Bounds on ground-state properties from bounds on energies

Example 1: methoxyamine with its O–N bond stretched to 1.60 Å, in the valence orbitals of 6-31G

Methoxyamine (CH₅NO, SMILES CON), with its O–N bond stretched from 1.43 to 1.60 Å. Its nuclei are fixed at these points, in Å:
C 0.169 −1.223 0
O −0.597 −0.04 0
N 0.359 1.242 0
H4 −0.556 −2.034 0
H5 0.799 −1.284 −0.892
H6 0.799 −1.284 0.892
H7 0.103 1.784 −0.824
H8 0.103 1.784 0.824
We keep 20 electrons in 17 localized RHF/6-31G valence orbitals, freeze 6 core electrons and leave out everything beyond the span of the intrinsic atomic orbitals (built on a minimal ANO-RCC basis). Filled in Hartree–Fock: 1 = σ(C–O), 2 = σ(C–H4), 3 = σ(C–H5), 4 = σ(C–H6), 5 = sp(O), 6 = p(O), 7 = σ(O–N), 8 = sp(N), 9 = σ(N–H7), 10 = σ(N–H8). Empty: 11 = σ*(C–O), 12 = σ*(C–H4), 13 = σ*(C–H5), 14 = σ*(C–H6), 15 = σ*(O–N), 16 = σ*(N–H7), 17 = σ*(N–H8).

H is the Hamiltonian in these orbitals, defined by its integrals rounded to doubles, and E₀ is its lowest singlet energy, in this finite basis and not the continuum. Energies are in millihartree, measured from the Hartree–Fock energy, rounded to −169.91767 hartree. Hartree–Fock means the solution that our iterations reach, which need not be the lowest. Bounds are proved, rounding errors included, and other numbers are only computed. The bounds are rounded outwards, and the windows between them come from the printed numbers. A solve can stop short of its optimum, usually by under 0.1 millihartree, so two solves of the same program can differ slightly.

A lower bound L comes from a semidefinite program that writes H − L as a sum of squares, plus terms that vanish at this electron number and spin. The P, Q and G conditions supply the squares O†O in which O is a sum of terms a_p a_q (P), of terms a†_p a†_q (Q), or of terms a†_p a_q and a constant (G). The T2′ condition supplies (C + u)†(C + u) + (C + v)(C + v)†, whose three-body parts cancel. Here C is a sum of cubic terms a†_p a_q a_r, and u and v are sums of single annihilators. We use the doublet part of T2′, in which C has spin ½ and is a sum of terms E_pq a_r, where E_pq = a†_p↑ a_q↑ + a†_p↓ a_q↓. The dual program minimizes the energy over one- and two-electron density matrices that give the vanishing terms a zero mean and no allowed square a negative one. No real state need have these relaxed density matrices.

An upper bound comes from a trial state, for which we try two or more choices of orbitals and starting point, suggested by a rough solve with T2′, and keep the most promising. Apart from the bound, we compute the state's second-order perturbation correction, from a random sample of its terms if there are too many to sum. After the rough solve, each solve starts near the trial state's density matrices or from an earlier solution, so a relaxed value that hardly affects the lower bound can stay too close to the trial state's.

A selected-CI trial state of about 1 million determinants in localized orbitals gives E₀ ≤ −190.64, and second-order perturbation theory would lower its energy by 0.04. P, Q and G give E₀ ≥ −238.73, so the window between the bounds is 48.09 wide. Adding T2′ gives E₀ ≥ −191.95, a window of 1.31.

To bound the mean of an observable A, let E(λ) be the lowest singlet energy of H + λ(A − m), where m is the trial state's mean, rounded. Every lowest singlet of H has E(λ) ≤ E₀ + λ(⟨A⟩ − m), and E₀ ≤ U = −190.64. So a lower bound L on E(λ) gives ⟨A⟩ ≥ m − (U − L)/λ if λ > 0, and ⟨A⟩ ≤ m + (U − L)/|λ| if λ < 0.

If the window is W at λ = 0 and L falls by χλ²/2, the best |λ| is √(2W/χ), which bounds ⟨A⟩ to within √(2Wχ). We estimate χ as 2σ²/Δ, where σ² is the squared norm of (A − m)ψ and Δ is its mean excitation energy, both within the determinants of the trial state ψ. Each solve also gives the relaxed mean of A, and so that of H itself, which is L − λ(relaxed mean of A − m). At the best λ this equals U. So we raise |λ| if it lies below U, and lower |λ| if it lies above. For each sign we stop when it is near U, when the relaxed mean of A is nearly at the end of its range, or after four tries.

Observable 1 is the net charge of N, from intrinsic atomic orbitals (built on a minimal ANO-RCC basis), with any outer orbital counted on its own atom. Its mean is −0.356 in Hartree–Fock and m = −0.349 in the trial state. The relaxed density matrices give −0.337 with P, Q and G, and −0.348 with T2′. Here σ² = 0.95 and Δ = 1200, so χ ≈ 0.0016.

With P, Q and G, W ≈ 48, so we start at |λ| = 240 and expect ±0.39.
λ | relaxed mean of A | E(λ) ≥ | ⟨A⟩ | relaxed mean of H − U
240 | −0.753 | −286.26 | ≥ m − 95.62/240 ≥ −0.748 | 1
−240 | 0.095 | −293.34 | ≤ m + 102.70/240 ≤ 0.079 | 4
So −0.748 ≤ ⟨A⟩ ≤ 0.079.

With T2′, W ≈ 1.3, so we start at |λ| = 40 and expect ±0.064.
λ | relaxed mean of A | E(λ) ≥ | ⟨A⟩ | relaxed mean of H − U
40 | −0.418 | −193.32 | ≥ m − 2.68/40 ≥ −0.416 | 0.1
−40 | −0.278 | −193.38 | ≤ m + 2.74/40 ≤ −0.280 | 0.1
So −0.416 ≤ ⟨A⟩ ≤ −0.280.

Observable 2 is the product S·S′ of the spins in the orbitals (σ(C–H5) ± σ*(C–H5))/√2, which lie mostly at the bond's two ends. Its mean is −0.375 in Hartree–Fock and m = −0.440 in the trial state. The relaxed density matrices give −0.456 with P, Q and G, and −0.440 with T2′. Here σ² = 0.14 and Δ = 1700, so χ ≈ 1.6×10⁻⁴.

With P, Q and G, W ≈ 48, so we start at |λ| = 770 and expect ±0.12.
λ | relaxed mean of A | E(λ) ≥ | ⟨A⟩ | relaxed mean of H − U
770 | −0.553 | −288.94 | ≥ m − 98.30/770 ≥ −0.568 | −11
890 | −0.566 | −303.24 | ≥ m − 112.60/890 ≥ −0.567 | 0
−770 | −0.294 | −292.36 | ≤ m + 101.72/770 ≤ −0.307 | 11
So −0.567 ≤ ⟨A⟩ ≤ −0.307.

With T2′, W ≈ 1.3, so we start at |λ| = 130 and expect ±0.020.
λ | relaxed mean of A | E(λ) ≥ | ⟨A⟩ | relaxed mean of H − U
130 | −0.461 | −193.32 | ≥ m − 2.68/130 ≥ −0.461 | 0.0
−130 | −0.419 | −193.30 | ≤ m + 2.66/130 ≤ −0.419 | 0.1
So −0.461 ≤ ⟨A⟩ ≤ −0.419.

Observable 3 is the bond order, half the occupation of σ(C–O) minus half that of σ*(C–O). Its mean is 1.000 in Hartree–Fock and m = 0.971 in the trial state. The relaxed density matrices give 0.962 with P, Q and G, and 0.971 with T2′. Here σ² = 0.043 and Δ = 1900, so χ ≈ 4.5×10⁻⁵.

With P, Q and G, W ≈ 48, so we start at |λ| = 1500 and expect ±0.066.
λ | relaxed mean of A | E(λ) ≥ | ⟨A⟩ | relaxed mean of H − U
1500 | −0.792 | −1437.14 | ≥ m − 1246.50/1500 ≥ 0.140 | 1398
230 | 0.940 | −243.01 | ≥ m − 52.37/230 ≥ 0.743 | −45
540 | 0.827 | −265.24 | ≥ m − 74.60/540 ≥ 0.832 | 3
−1500 | 0.990 | −253.19 | ≤ m + 62.55/1500 ≤ 1.013 | −34
−3000 | 0.995 | −286.04 | ≤ m + 95.40/3000 ≤ 1.003 | −23
−4300 | 0.997 | −318.65 | ≤ m + 128.01/4300 ≤ 1.001 | −16
−5400 | 0.9977 | −347.65 | ≤ m + 157.01/5400 ≤ 1.001 | −13
So 0.832 ≤ ⟨A⟩ ≤ 1.001. The upper end is no news, as A ≤ 1 in any state.

With T2′, W ≈ 1.3, so we start at |λ| = 240 and expect ±0.011.
λ | relaxed mean of A | E(λ) ≥ | ⟨A⟩ | relaxed mean of H − U
240 | 0.9510 | −194.05 | ≥ m − 3.41/240 ≥ 0.956 | 1.4
160 | 0.9596 | −192.82 | ≥ m − 2.18/160 ≥ 0.957 | −0.4
180 | 0.9577 | −193.06 | ≥ m − 2.42/180 ≥ 0.957 | 0.0
−240 | 0.9797 | −193.05 | ≤ m + 2.41/240 ≤ 0.982 | −0.3
−280 | 0.9807 | −193.41 | ≤ m + 2.77/280 ≤ 0.981 | −0.1
So 0.957 ≤ ⟨A⟩ ≤ 0.981.

Observable 4 is the number of electrons in the orbitals that Hartree–Fock leaves empty. Its mean is 0.000 in Hartree–Fock and m = 0.235 in the trial state. The relaxed density matrices give 0.311 with P, Q and G, and 0.240 with T2′. Here σ² = 0.46 and Δ = 1600, so χ ≈ 5.7×10⁻⁴.

With P, Q and G, W ≈ 48, so we start at |λ| = 410 and expect ±0.23.
λ | relaxed mean of A | E(λ) ≥ | ⟨A⟩ | relaxed mean of H − U
410 | 0.126 | −254.86 | ≥ m − 64.22/410 ≥ 0.078 | −20
550 | 0.101 | −271.97 | ≥ m − 81.33/550 ≥ 0.087 | −8
−410 | 2.793 | −682.35 | ≤ m + 491.71/410 ≤ 1.435 | 557
−100 | 0.449 | −252.48 | ≤ m + 61.84/100 ≤ 0.854 | −40
−180 | 0.713 | −278.23 | ≤ m + 87.59/180 ≤ 0.722 | −2
So 0.087 ≤ ⟨A⟩ ≤ 0.722.

With T2′, W ≈ 1.3, so we start at |λ| = 68 and expect ±0.038.
λ | relaxed mean of A | E(λ) ≥ | ⟨A⟩ | relaxed mean of H − U
68 | 0.200 | −193.03 | ≥ m − 2.39/68 ≥ 0.199 | 0.0
−68 | 0.297 | −194.12 | ≤ m + 3.48/68 ≤ 0.287 | 0.7
−53 | 0.283 | −193.29 | ≤ m + 2.65/53 ≤ 0.285 | −0.1
So 0.199 ≤ ⟨A⟩ ≤ 0.285.

Observable 5 is the ionic weight, the sum of n↑n↓ over the orbitals (σ(C–O) ± σ*(C–O))/√2, which lie mostly at the bond's two ends. Its mean is 0.500 in Hartree–Fock and m = 0.420 in the trial state. The relaxed density matrices give 0.413 with P, Q and G, and 0.419 with T2′. Here σ² = 0.25 and Δ = 2100, so χ ≈ 2.4×10⁻⁴.

With P, Q and G, W ≈ 48, so we start at |λ| = 630 and expect ±0.15.
λ | relaxed mean of A | E(λ) ≥ | ⟨A⟩ | relaxed mean of H − U
630 | 0.270 | −290.96 | ≥ m − 100.32/630 ≥ 0.260 | −6
−630 | 0.774 | −315.54 | ≤ m + 124.90/630 ≤ 0.619 | 98
−340 | 0.546 | −258.63 | ≤ m + 67.99/340 ≤ 0.620 | −25
−440 | 0.582 | −273.01 | ≤ m + 82.37/440 ≤ 0.608 | −11
−470 | 0.595 | −278.05 | ≤ m + 87.41/470 ≤ 0.606 | −5
So 0.260 ≤ ⟨A⟩ ≤ 0.606.

With T2′, W ≈ 1.3, so we start at |λ| = 100 and expect ±0.025.
λ | relaxed mean of A | E(λ) ≥ | ⟨A⟩ | relaxed mean of H − U
100 | 0.395 | −193.26 | ≥ m − 2.62/100 ≥ 0.393 | −0.1
−100 | 0.445 | −193.17 | ≤ m + 2.53/100 ≤ 0.446 | 0.0
So 0.393 ≤ ⟨A⟩ ≤ 0.446.

Observable 6 is the occupation of σ(O–N). Its mean is 2.000 in Hartree–Fock and m = 1.927 in the trial state. The relaxed density matrices give 1.921 with P, Q and G, and 1.927 with T2′. Here σ² = 0.12 and Δ = 1300, so χ ≈ 1.8×10⁻⁴.

With P, Q and G, W ≈ 48, so we start at |λ| = 730 and expect ±0.13.
λ | relaxed mean of A | E(λ) ≥ | ⟨A⟩ | relaxed mean of H − U
730 | 0.310 | −669.14 | ≥ m − 478.50/730 ≥ 1.271 | 702
160 | 1.862 | −243.69 | ≥ m − 53.05/160 ≥ 1.595 | −43
310 | 1.709 | −262.77 | ≥ m − 72.13/310 ≥ 1.694 | −5
−730 | 1.979 | −263.39 | ≤ m + 72.75/730 ≤ 2.027 | −35
−1500 | 1.990 | −308.66 | ≤ m + 118.02/1500 ≤ 2.006 | −24
−2200 | 1.994 | −354.23 | ≤ m + 163.59/2200 ≤ 2.002 | −16
−2800 | 1.995 | −394.83 | ≤ m + 204.19/2800 ≤ 2.000 | −14
So 1.694 ≤ ⟨A⟩ ≤ 2.000. The upper end is no news, as A ≤ 2 in any state.

With T2′, W ≈ 1.3, so we start at |λ| = 120 and expect ±0.022.
λ | relaxed mean of A | E(λ) ≥ | ⟨A⟩ | relaxed mean of H − U
120 | 1.888 | −194.03 | ≥ m − 3.39/120 ≥ 1.898 | 1.3
83 | 1.903 | −192.88 | ≥ m − 2.24/83 ≥ 1.900 | −0.2
−120 | 1.947 | −193.26 | ≤ m + 2.62/120 ≤ 1.949 | −0.2
So 1.900 ≤ ⟨A⟩ ≤ 1.949.

Example 2: cyanamide with its N1–C bond stretched to 1.90 Å, in STO-3G

The definitions and methods carry over from above, with every symbol now referring to this example.

Cyanamide (CH₂N₂, SMILES NC#N, with its heavy atoms numbered from the left), with its N1–C bond stretched from 1.32 to 1.90 Å. Its nuclei are fixed at these points, in Å:
N1 −1.443 0.09 0
C 0.454 −0.019 0
N3 1.6 −0.022 0
H4 −1.909 −0.18 −0.853
H5 −1.909 −0.18 0.853
We keep 16 electrons in 14 localized RHF/STO-3G orbitals, and freeze 6 core electrons. Filled in Hartree–Fock: 1 = sp(N1), 2 = σ(N1–C), 3 = σ(N1–H4), 4 = σ(N1–H5), 5 = σ(C–N3), 6 = πz(C–N3), 7 = π(C–N3), 8 = sp(N3). Empty: 9 = σ*(N1–C), 10 = σ*(N1–H4), 11 = σ*(N1–H5), 12 = σ*(C–N3), 13 = πz*(C–N3), 14 = π*(C–N3).

Energies are in millihartree, measured from the Hartree–Fock energy, rounded to −145.86344 hartree.

A selected-CI trial state of about 500,000 determinants in natural orbitals gives E₀ ≤ −247.78, and second-order perturbation theory would lower its energy by 0.01. P, Q and G give E₀ ≥ −301.52, so the window between the bounds is 53.74 wide. Adding T2′ gives E₀ ≥ −250.62, a window of 2.84.

Every lowest singlet of H has E(λ) ≤ E₀ + λ(⟨A⟩ − m), and E₀ ≤ U = −247.78.

Observable 1 is the number of electrons in the orbitals that Hartree–Fock leaves empty. Its mean is 0.000 in Hartree–Fock and m = 0.370 in the trial state. The relaxed density matrices give 0.507 with P, Q and G, and 0.384 with T2′. Here σ² = 0.71 and Δ = 1400, so χ ≈ 0.0010.

With P, Q and G, W ≈ 54, so we start at |λ| = 330 and expect ±0.33.
λ | relaxed mean of A | E(λ) ≥ | ⟨A⟩ | relaxed mean of H − U
330 | 0.187 | −324.33 | ≥ m − 76.55/330 ≥ 0.138 | −16
400 | 0.162 | −338.05 | ≥ m − 90.27/400 ≥ 0.144 | −7
−330 | 2.854 | −719.68 | ≤ m + 471.90/330 ≤ 1.800 | 348
−110 | 1.130 | −341.11 | ≤ m + 93.33/110 ≤ 1.219 | −10
So 0.144 ≤ ⟨A⟩ ≤ 1.219.

With T2′, W ≈ 2.8, so we start at |λ| = 75 and expect ±0.075.
λ | relaxed mean of A | E(λ) ≥ | ⟨A⟩ | relaxed mean of H − U
75 | 0.290 | −253.39 | ≥ m − 5.61/75 ≥ 0.295 | 0.4
−75 | 0.606 | −258.35 | ≤ m + 10.57/75 ≤ 0.511 | 7.1
−37 | 0.461 | −252.49 | ≤ m + 4.71/37 ≤ 0.498 | −1.3
−47 | 0.490 | −253.54 | ≤ m + 5.76/47 ≤ 0.493 | −0.1
So 0.295 ≤ ⟨A⟩ ≤ 0.493.

Observable 2 is the ionic weight, the sum of n↑n↓ over the orbitals (π(C–N3) ± π*(C–N3))/√2, which lie mostly at the bond's two ends. Its mean is 0.500 in Hartree–Fock and m = 0.377 in the trial state. The relaxed density matrices give 0.369 with P, Q and G, and 0.375 with T2′. Here σ² = 0.24 and Δ = 870, so χ ≈ 5.5×10⁻⁴.

With P, Q and G, W ≈ 54, so we start at |λ| = 440 and expect ±0.24.
λ | relaxed mean of A | E(λ) ≥ | ⟨A⟩ | relaxed mean of H − U
440 | 0.151 | −364.73 | ≥ m − 116.95/440 ≥ 0.111 | −18
550 | 0.125 | −391.06 | ≥ m − 143.28/550 ≥ 0.116 | −5
−440 | 0.894 | −402.55 | ≤ m + 154.77/440 ≤ 0.729 | 73
−280 | 0.644 | −344.06 | ≤ m + 96.28/280 ≤ 0.721 | −22
−330 | 0.692 | −358.53 | ≤ m + 110.75/330 ≤ 0.713 | −7
So 0.116 ≤ ⟨A⟩ ≤ 0.713.

With T2′, W ≈ 2.8, so we start at |λ| = 100 and expect ±0.055.
λ | relaxed mean of A | E(λ) ≥ | ⟨A⟩ | relaxed mean of H − U
100 | 0.319 | −253.66 | ≥ m − 5.88/100 ≥ 0.318 | −0.1
−100 | 0.441 | −253.66 | ≤ m + 5.88/100 ≤ 0.436 | 0.5
So 0.318 ≤ ⟨A⟩ ≤ 0.436.

Observable 3 is the product S·S′ of the spins in the orbitals (πz(C–N3) ± πz*(C–N3))/√2, which lie mostly at the bond's two ends. Its mean is −0.375 in Hartree–Fock and m = −0.460 in the trial state. The relaxed density matrices give −0.462 with P, Q and G, and −0.460 with T2′. Here σ² = 0.14 and Δ = 910, so χ ≈ 3.1×10⁻⁴.

With P, Q and G, W ≈ 54, so we start at |λ| = 590 and expect ±0.18.
λ | relaxed mean of A | E(λ) ≥ | ⟨A⟩ | relaxed mean of H − U
590 | −0.617 | −360.23 | ≥ m − 112.45/590 ≥ −0.651 | −20
760 | −0.640 | −388.95 | ≥ m − 141.17/760 ≥ −0.646 | −4
−590 | −0.103 | −394.32 | ≤ m + 146.54/590 ≤ −0.211 | 64
−380 | −0.279 | −341.01 | ≤ m + 93.23/380 ≤ −0.214 | −24
−460 | −0.234 | −357.20 | ≤ m + 109.42/460 ≤ −0.222 | −5
So −0.646 ≤ ⟨A⟩ ≤ −0.222.

With T2′, W ≈ 2.8, so we start at |λ| = 130 and expect ±0.042.
λ | relaxed mean of A | E(λ) ≥ | ⟨A⟩ | relaxed mean of H − U
130 | −0.499 | −253.20 | ≥ m − 5.42/130 ≥ −0.502 | −0.4
−130 | −0.415 | −253.54 | ≤ m + 5.76/130 ≤ −0.415 | 0.1
So −0.502 ≤ ⟨A⟩ ≤ −0.415.

Observable 4 is the occupation of σ(N1–C). Its mean is 2.000 in Hartree–Fock and m = 1.890 in the trial state. The relaxed density matrices give 1.881 with P, Q and G, and 1.888 with T2′. Here σ² = 0.18 and Δ = 970, so χ ≈ 3.7×10⁻⁴.

With P, Q and G, W ≈ 54, so we start at |λ| = 540 and expect ±0.20.
λ | relaxed mean of A | E(λ) ≥ | ⟨A⟩ | relaxed mean of H − U
540 | 0.423 | −589.28 | ≥ m − 341.50/540 ≥ 1.257 | 451
160 | 1.762 | −310.80 | ≥ m − 63.02/160 ≥ 1.496 | −43
260 | 1.571 | −331.82 | ≥ m − 84.04/260 ≥ 1.566 | −1
−540 | 1.965 | −326.80 | ≤ m + 79.02/540 ≤ 2.037 | −39
−1100 | 1.983 | −374.69 | ≤ m + 126.91/1100 ≤ 2.006 | −25
−1600 | 1.989 | −422.67 | ≤ m + 174.89/1600 ≤ 2.000 | −16
−2000 | 1.991 | −462.72 | ≤ m + 214.94/2000 ≤ 1.998 | −13
So 1.566 ≤ ⟨A⟩ ≤ 1.998.

With T2′, W ≈ 2.8, so we start at |λ| = 120 and expect ±0.046.
λ | relaxed mean of A | E(λ) ≥ | ⟨A⟩ | relaxed mean of H − U
120 | 1.807 | −255.08 | ≥ m − 7.30/120 ≥ 1.829 | 2.7
83 | 1.839 | −252.62 | ≥ m − 4.84/83 ≥ 1.831 | −0.6
91 | 1.834 | −253.05 | ≥ m − 5.27/91 ≥ 1.832 | −0.2
−120 | 1.926 | −252.92 | ≤ m + 5.14/120 ≤ 1.933 | −0.8
−140 | 1.930 | −253.68 | ≤ m + 5.90/140 ≤ 1.933 | −0.3
So 1.832 ≤ ⟨A⟩ ≤ 1.933.

Observable 5 is the net charge of H5, from intrinsic atomic orbitals (built on a minimal ANO-RCC basis), with any outer orbital counted on its own atom. Its mean is 0.194 in Hartree–Fock and m = 0.173 in the trial state. The relaxed density matrices give 0.167 with P, Q and G, and 0.172 with T2′. Here σ² = 0.35 and Δ = 1100, so χ ≈ 6.4×10⁻⁴.

With P, Q and G, W ≈ 54, so we start at |λ| = 410 and expect ±0.26.
λ | relaxed mean of A | E(λ) ≥ | ⟨A⟩ | relaxed mean of H − U
410 | −0.158 | −370.16 | ≥ m − 122.38/410 ≥ −0.126 | 13
−410 | 0.456 | −360.31 | ≤ m + 112.53/410 ≤ 0.448 | 4
So −0.126 ≤ ⟨A⟩ ≤ 0.448.

With T2′, W ≈ 2.8, so we start at |λ| = 94 and expect ±0.060.
λ | relaxed mean of A | E(λ) ≥ | ⟨A⟩ | relaxed mean of H − U
94 | 0.099 | −254.13 | ≥ m − 6.35/94 ≥ 0.105 | 0.6
−94 | 0.245 | −253.96 | ≤ m + 6.18/94 ≤ 0.239 | 0.6
So 0.105 ≤ ⟨A⟩ ≤ 0.239.

Observable 6 is the bond order, half the occupation of π(C–N3) minus half that of π*(C–N3). Its mean is 1.000 in Hartree–Fock and m = 0.919 in the trial state. The relaxed density matrices give 0.898 with P, Q and G, and 0.915 with T2′. Here σ² = 0.11 and Δ = 1300, so χ ≈ 1.7×10⁻⁴.

With P, Q and G, W ≈ 54, so we start at |λ| = 800 and expect ±0.14.
λ | relaxed mean of A | E(λ) ≥ | ⟨A⟩ | relaxed mean of H − U
800 | −0.864 | −976.14 | ≥ m − 728.36/800 ≥ 0.008 | 698
190 | 0.806 | −312.60 | ≥ m − 64.82/190 ≥ 0.577 | −43
330 | 0.564 | −341.61 | ≥ m − 93.83/330 ≥ 0.634 | 23
300 | 0.648 | −332.31 | ≥ m − 84.53/300 ≥ 0.637 | −3
−800 | 0.971 | −324.26 | ≤ m + 76.48/800 ≤ 1.015 | −35
−1400 | 0.983 | −359.78 | ≤ m + 112.00/1400 ≤ 0.999 | −22
−1900 | 0.988 | −393.06 | ≤ m + 145.28/1900 ≤ 0.996 | −14
−2300 | 0.990 | −421.06 | ≤ m + 173.28/2300 ≤ 0.995 | −10
So 0.637 ≤ ⟨A⟩ ≤ 0.995.

With T2′, W ≈ 2.8, so we start at |λ| = 180 and expect ±0.031.
λ | relaxed mean of A | E(λ) ≥ | ⟨A⟩ | relaxed mean of H − U
180 | 0.844 | −256.56 | ≥ m − 8.78/180 ≥ 0.870 | 4.7
100 | 0.885 | −252.38 | ≥ m − 4.60/100 ≥ 0.873 | −1.2
120 | 0.877 | −253.13 | ≥ m − 5.35/120 ≥ 0.874 | −0.3
−180 | 0.943 | −252.70 | ≤ m + 4.92/180 ≤ 0.947 | −0.6
−200 | 0.945 | −253.19 | ≤ m + 5.41/200 ≤ 0.947 | −0.2
So 0.874 ≤ ⟨A⟩ ≤ 0.947.

Example 3: ZnCl⁻ with its Zn–Cl bond stretched to 3.05 Å (singlet), in 6-31G*

The definitions and methods carry over from above, with every symbol now referring to this example.

ZnCl⁻, with its Zn–Cl bond stretched from 2.17 to 3.05 Å. Its nuclei are fixed at these points, in Å:
Zn 0 0 −1.103
Cl 0 0 1.947
We keep 20 electrons in 38 localized RHF/6-31G* orbitals, and freeze 28 core electrons. Filled in Hartree–Fock: 1 = dxy(Zn), 2 = dx²−y²(Zn), 3 = dyz(Zn), 4 = dxz(Zn), 5 = dz²(Zn), 6 = s(Zn), 7 = s(Cl), 8 = pz(Cl), 9 = px(Cl), 10 = py(Cl). Empty: 11 = px(Zn), 12 = py(Zn), 13 = pz(Zn). Outer (empty, and beyond the valence shells): 14–29 = s, px, py, pz, dxy, dyz, dz², dxz, dx²−y², f−3, f−2, f−1, f+0, f+1, f+2, f+3 on Zn; 30–38 = s, px, py, pz, dxy, dyz, dz², dxz, dx²−y² on Cl.

Energies are in millihartree, measured from the Hartree–Fock energy, rounded to −2237.02950 hartree.

A selected-CI trial state of about 1 million determinants in localized orbitals gives E₀ ≤ −376.52, and second-order perturbation theory would lower its energy by 3.3. P, Q and G give E₀ ≥ −456.15, so the window between the bounds is 79.63 wide. Adding T2′ gives E₀ ≥ −382.02, a window of 5.50.

Every lowest singlet of H has E(λ) ≤ E₀ + λ(⟨A⟩ − m), and E₀ ≤ U = −376.52.

Observable 1 is the occupation of py(Zn). Its mean is 0.000 in Hartree–Fock and m = 0.037 in the trial state. The relaxed density matrices give 0.061 with P, Q and G, and 0.042 with T2′. Here σ² = 0.067 and Δ = 520, so χ ≈ 2.6×10⁻⁴.

With P, Q and G, W ≈ 80, so we start at |λ| = 780 and expect ±0.20.
λ | relaxed mean of A | E(λ) ≥ | ⟨A⟩ | relaxed mean of H − U
780 | 0.005 | −473.22 | ≥ m − 96.70/780 ≥ −0.087 | −72
2800 | 0.001 | −543.50 | ≥ m − 166.98/2800 ≥ −0.023 | −66
−780 | 1.975 | −1654.19 | ≤ m + 1277.67/780 ≤ 1.676 | 234
−370 | 1.933 | −865.78 | ≤ m + 489.26/370 ≤ 1.360 | 212
−180 | 1.372 | −524.59 | ≤ m + 148.07/180 ≤ 0.860 | 92
−120 | 0.479 | −473.51 | ≤ m + 96.99/120 ≤ 0.846 | −44
So −0.023 ≤ ⟨A⟩ ≤ 0.846. The lower end is no news, as A ≥ 0 in any state.

With T2′, W ≈ 5.5, so we start at |λ| = 210 and expect ±0.053.
λ | relaxed mean of A | E(λ) ≥ | ⟨A⟩ | relaxed mean of H − U
210 | 0.012 | −385.19 | ≥ m − 8.67/210 ≥ −0.005 | −3.4
370 | 0.008 | −389.55 | ≥ m − 13.03/370 ≥ 0.001 | −2.3
490 | 0.006 | −393.17 | ≥ m − 16.65/490 ≥ 0.003 | −1.5
580 | 0.0051 | −395.99 | ≥ m − 19.47/580 ≥ 0.003 | −1.0
−210 | 1.737 | −485.51 | ≤ m + 108.99/210 ≤ 0.556 | 248.0
−26 | 0.055 | −382.27 | ≤ m + 5.75/26 ≤ 0.259 | −5.3
−67 | 0.102 | −383.80 | ≤ m + 7.28/67 ≤ 0.146 | −2.9
−84 | 0.141 | −385.20 | ≤ m + 8.68/84 ≤ 0.141 | 0.1
So 0.003 ≤ ⟨A⟩ ≤ 0.141.

Observable 2 is the kinetic energy of the electrons that aren't frozen, in hartree. Its mean is 131.630 in Hartree–Fock and m = 131.023 in the trial state. The relaxed density matrices give 131.007 with P, Q and G, and 131.025 with T2′. Here σ² = 490 and Δ = 3600, so χ ≈ 0.27.

With P, Q and G, W ≈ 80, so we start at |λ| = 24 and expect ±6.6.
λ | relaxed mean of A | E(λ) ≥ | ⟨A⟩ | relaxed mean of H − U
24 | 123.827 | −543.37 | ≥ m − 166.85/24 ≥ 124.070 | 6
−24 | 138.449 | −544.73 | ≤ m + 168.21/24 ≤ 138.032 | 10
So 124.070 ≤ ⟨A⟩ ≤ 138.032.

With T2′, W ≈ 5.5, so we start at |λ| = 6.4 and expect ±1.7.
λ | relaxed mean of A | E(λ) ≥ | ⟨A⟩ | relaxed mean of H − U
6.4 | 129.076 | −388.26 | ≥ m − 11.74/6.4 ≥ 129.188 | 0.7
−6.4 | 132.989 | −388.32 | ≤ m + 11.80/6.4 ≤ 132.867 | 0.8
So 129.188 ≤ ⟨A⟩ ≤ 132.867.

Observable 3 is the net charge of Cl, from intrinsic atomic orbitals (built on a minimal ANO-RCC basis, with the valence p shell on Zn), with any outer orbital counted on its own atom. Its mean is −0.807 in Hartree–Fock and m = −0.785 in the trial state. The relaxed density matrices give −0.685 with P, Q and G, and −0.770 with T2′. Here σ² = 0.18 and Δ = 450, so χ ≈ 8.0×10⁻⁴.

With P, Q and G, W ≈ 80, so we start at |λ| = 450 and expect ±0.36.
λ | relaxed mean of A | E(λ) ≥ | ⟨A⟩ | relaxed mean of H − U
450 | −0.992 | −504.45 | ≥ m − 127.93/450 ≥ −1.070 | −35
620 | −1.051 | −544.06 | ≥ m − 167.54/620 ≥ −1.056 | −3
−450 | 0.790 | −808.37 | ≤ m + 431.85/450 ≤ 0.175 | 277
−200 | −0.112 | −527.29 | ≤ m + 150.77/200 ≤ −0.031 | −16
−240 | 0.031 | −557.11 | ≤ m + 180.59/240 ≤ −0.032 | 15
So −1.056 ≤ ⟨A⟩ ≤ −0.032.

With T2′, W ≈ 5.5, so we start at |λ| = 120 and expect ±0.094.
λ | relaxed mean of A | E(λ) ≥ | ⟨A⟩ | relaxed mean of H − U
120 | −0.878 | −387.72 | ≥ m − 11.20/120 ≥ −0.879 | 0.0
−120 | −0.487 | −398.33 | ≤ m + 21.81/120 ≤ −0.603 | 14.0
−60 | −0.660 | −385.94 | ≤ m + 9.42/60 ≤ −0.628 | −1.9
−71 | −0.632 | −387.47 | ≤ m + 10.95/71 ≤ −0.630 | −0.1
So −0.879 ≤ ⟨A⟩ ≤ −0.630.

Observable 4 is the probability n↑n↓ that s(Zn) holds two electrons. Its mean is 1.000 in Hartree–Fock and m = 0.943 in the trial state. The relaxed density matrices give 0.932 with P, Q and G, and 0.938 with T2′. Here σ² = 0.054 and Δ = 850, so χ ≈ 1.3×10⁻⁴.

With P, Q and G, W ≈ 80, so we start at |λ| = 1100 and expect ±0.14.
λ | relaxed mean of A | E(λ) ≥ | ⟨A⟩ | relaxed mean of H − U
1100 | 0.001 | −1327.03 | ≥ m − 950.51/1100 ≥ 0.078 | 86
740 | 0.003 | −988.17 | ≥ m − 611.65/740 ≥ 0.116 | 84
500 | 0.006 | −762.87 | ≥ m − 386.35/500 ≥ 0.170 | 82
340 | 0.021 | −613.86 | ≥ m − 237.34/340 ≥ 0.244 | 76
−1100 | 0.989 | −492.35 | ≤ m + 115.83/1100 ≤ 1.049 | −65
−2800 | 0.995 | −577.34 | ≤ m + 200.82/2800 ≤ 1.015 | −55
−5300 | 0.998 | −711.40 | ≤ m + 334.88/5300 ≤ 1.007 | −43
−8500 | 0.9986 | −887.79 | ≤ m + 511.27/8500 ≤ 1.004 | −39
So 0.244 ≤ ⟨A⟩ ≤ 1.004. The upper end is no news, as A ≤ 1 in any state.

With T2′, W ≈ 5.5, so we start at |λ| = 290 and expect ±0.038.
λ | relaxed mean of A | E(λ) ≥ | ⟨A⟩ | relaxed mean of H − U
290 | 0.032 | −475.55 | ≥ m − 99.03/290 ≥ 0.601 | 165.2
44 | 0.924 | −382.51 | ≥ m − 5.99/44 ≥ 0.806 | −5.2
100 | 0.894 | −384.28 | ≥ m − 7.76/100 ≥ 0.865 | −2.9
120 | 0.872 | −385.46 | ≥ m − 8.94/120 ≥ 0.868 | −0.4
−290 | 0.972 | −386.68 | ≤ m + 10.16/290 ≤ 0.979 | −1.8
−350 | 0.976 | −388.54 | ≤ m + 12.02/350 ≤ 0.978 | −0.5
So 0.868 ≤ ⟨A⟩ ≤ 0.978.

Observable 5 is the number of electrons in the outer orbitals. Its mean is 0.000 in Hartree–Fock and m = 0.175 in the trial state. The relaxed density matrices give 0.240 with P, Q and G, and 0.186 with T2′. Here σ² = 0.33 and Δ = 4000, so χ ≈ 1.6×10⁻⁴.

With P, Q and G, W ≈ 80, so we start at |λ| = 1000 and expect ±0.16.
λ | relaxed mean of A | E(λ) ≥ | ⟨A⟩ | relaxed mean of H − U
1000 | 0.088 | −490.70 | ≥ m − 114.18/1000 ≥ 0.060 | −27
1300 | 0.072 | −519.37 | ≥ m − 142.85/1300 ≥ 0.065 | −9
−1000 | 9.205 | −4554.27 | ≤ m + 4177.75/1000 ≤ 4.353 | 4852
−100 | 0.292 | −465.08 | ≤ m + 88.56/100 ≤ 1.061 | −77
−280 | 1.395 | −525.71 | ≤ m + 149.19/280 ≤ 0.708 | 192
−210 | 0.441 | −484.01 | ≤ m + 107.49/210 ≤ 0.687 | −52
So 0.065 ≤ ⟨A⟩ ≤ 0.687.

With T2′, W ≈ 5.5, so we start at |λ| = 260 and expect ±0.042.
λ | relaxed mean of A | E(λ) ≥ | ⟨A⟩ | relaxed mean of H − U
260 | 0.133 | −386.80 | ≥ m − 10.28/260 ≥ 0.135 | 0.6
−260 | 0.617 | −405.51 | ≤ m + 28.99/260 ≤ 0.287 | 85.9
−55 | 0.204 | −383.07 | ≤ m + 6.55/55 ≤ 0.295 | −5.0
−110 | 0.227 | −385.26 | ≤ m + 8.74/110 ≤ 0.255 | −3.0
−130 | 0.238 | −386.40 | ≤ m + 9.88/130 ≤ 0.251 | −1.7
So 0.135 ≤ ⟨A⟩ ≤ 0.251.

Observable 6 is the number of electrons in the orbitals that Hartree–Fock leaves empty. Its mean is 0.000 in Hartree–Fock and m = 0.279 in the trial state. The relaxed density matrices give 0.423 with P, Q and G, and 0.305 with T2′. Here σ² = 0.53 and Δ = 2800, so χ ≈ 3.8×10⁻⁴.

With P, Q and G, W ≈ 80, so we start at |λ| = 650 and expect ±0.25.
λ | relaxed mean of A | E(λ) ≥ | ⟨A⟩ | relaxed mean of H − U
650 | 0.128 | −499.41 | ≥ m − 122.89/650 ≥ 0.089 | −25
800 | 0.110 | −523.45 | ≥ m − 146.93/800 ≥ 0.095 | −12
−650 | 7.131 | −2753.98 | ≤ m + 2377.46/650 ≤ 3.937 | 2076
−110 | 1.018 | −494.80 | ≤ m + 118.28/110 ≤ 1.355 | −37
−160 | 1.889 | −551.75 | ≤ m + 175.23/160 ≤ 1.375 | 82
−130 | 1.312 | −512.45 | ≤ m + 135.93/130 ≤ 1.325 | −2
So 0.095 ≤ ⟨A⟩ ≤ 1.325.

With T2′, W ≈ 5.5, so we start at |λ| = 170 and expect ±0.065.
λ | relaxed mean of A | E(λ) ≥ | ⟨A⟩ | relaxed mean of H − U
170 | 0.191 | −389.26 | ≥ m − 12.74/170 ≥ 0.204 | 2.2
140 | 0.203 | −386.80 | ≥ m − 10.28/140 ≥ 0.205 | 0.4
−170 | 1.898 | −461.49 | ≤ m + 84.97/170 ≤ 0.779 | 190.3
−24 | 0.340 | −383.02 | ≤ m + 6.50/24 ≤ 0.550 | −5.0
−53 | 0.408 | −385.67 | ≤ m + 9.15/53 ≤ 0.452 | −2.3
−67 | 0.461 | −387.84 | ≤ m + 11.32/67 ≤ 0.448 | 0.9
So 0.205 ≤ ⟨A⟩ ≤ 0.448.